A particle in an octomino

· A B · ·
· C · · ·
D E F G H

A to H are unit squares. Bound the lowest eigenvalue λ of the continuum −∇² in the lettered region, with ψ = 0 on its walls. Where is the coarse lower bound's slack?

Bounds are rounded outwards (lower ones down, upper ones up). Gaps come from the printed bounds.

Enlarging the region lowers λ, so the enclosing 5×3 box gives λ ≥ π²(1/25 + 1/9) ≥ 1.491. Rounding it into a disc of the same area 8 also lowers it (Faber–Krahn), so λ ≥ 2.4048²π/8 ≥ 2.271. Along a wall-to-wall chord of length ℓ, the kinetic energy is at least π²/ℓ² per unit probability. Summed over the axis-parallel chords through a point, 1/ℓ² is 1/25 + 1/9 = 34/225 in E; 1/9 + 1/4 = 13/36 in A; 1/25 + 1 = 26/25 in D, F, G and H; 1/9 + 1 = 10/9 in C; 1/4 + 1 = 5/4 in B. So λ ≥ 34π²/225 ≥ 1.491.

The inscribed 5×1 rectangle DEFGH gives λ ≤ 26π²/25 ≤ 10.27. A better trial state mixes the normalized ground states of three rectangles, each extended by zero: u₁ on DEFGH (5×1, level 10.27), u₂ on ACE (1×3, level 10.97) and u₃ on AB (2×1, level 12.34). Where they overlap, (∫uᵢuⱼ, ∫∇uᵢ·∇uⱼ) is (0.163, 0.244) for u₁u₂; (0.214, 0.767) for u₂u₃. These are rounded to the safe side, and ψ = 10u₁ + 9u₂ + 3u₃ has ∫ψ² ≥ 230.896 and ∫|∇ψ|² ≤ 2111.968, so λ ≤ 9.147.

Hersch's method gives each shared edge its own number p, and adds p∫ψ² over that edge to the energy on one side and −p∫ψ² on the other, which changes nothing in total. Each square then separates into intervals with these Robin coefficients at their ends (∞ at walls), and λ is at least the lowest square's level. The table gives each interval's two coefficients and its ground state, with rounded constants and coordinates measured within the square, and adds up the exact levels, each rounded down.

square | x ends: ground state | y ends: ground state | level ≥
A | (∞, 1.7): sin(2.22x) | (0, ∞): cos(πy/2) | 4.94 + 2.46 = 7.40
B | (−1.7, ∞): sinh(1.55(1−x)) | (∞, ∞): sin(πy) | −2.42 + 9.86 = 7.44
C | (∞, ∞): sin(πx) | (−1.5, 0): cosh(1.62(1−y)) | 9.86 − 2.64 = 7.22
D | (∞, −1.7): sinh(1.55x) | (∞, ∞): sin(πy) | −2.42 + 9.86 = 7.44
E | (1.7, 1.6): cos(1.60x − 0.82) | (∞, 1.5): sin(2.17y) | 2.56 + 4.72 = 7.28
F | (−1.6, 1.6): exp(−1.6x) | (∞, ∞): sin(πy) | −2.56 + 9.86 = 7.30
G | (−1.6, 1.7): sinh(1.60(1−x) + 1.7) | (∞, ∞): sin(πy) | −2.55 + 9.86 = 7.31
H | (−1.7, ∞): sinh(1.55(1−x)) | (∞, ∞): sin(πy) | −2.42 + 9.86 = 7.44

Hence λ ≥ 7.22, set by C. Subdividing tightens this. Each row below uses the optimal p on its grid for the lower bound, and Rayleigh–Ritz with piecewise biquadratic functions for the upper one. Graded parts grow as 1:3:5:… from both ends.

parts per side | numbers p | functions | lower | upper | gap/upper | time
1 | 7 | 15 | 7.30 | 8.21 | 11% | 5 ms
2 equal | 46 | 93 | 7.41 | 8.07 | 8.2% | 10 ms
4 equal | 220 | 441 | 7.67 | 8.00 | 4.1% | 20 ms
8 equal | 952 | 1905 | 7.82 | 7.97 | 1.9% | 70 ms
8 graded | 952 | 1905 | 7.887 | 7.954 | 0.84% | 70 ms
16 graded | 3952 | 7905 | 7.931 | 7.952 | 0.26% | 0.3 s

The certificate's 7.22 closes 87% of the gap between Faber–Krahn's 2.271 and the upper bound 7.952.

With undivided squares, the best p makes all 8 levels equal, and their Lagrange multipliers act as probabilities. On the best trial state the 8 inequalities have a total slack of 7.952 − 7.30 ≈ 0.65. The shares, uncertified, are:

square | multiplier | trial probability | slack
E | 54.7% | 58.0% | 70.8%
C | 21.8% | 19.3% | 8.3%
F | 10.1% | 10.4% | 7.1%
D | 7.8% | 7.4% | 6.3%
A | 4.1% | 3.6% | 6.6%
G | 0.4% | 0.7% | <0.1%
B | 1.1% | 0.6% | 0.9%
H | <0.1% | <0.1% | <0.1%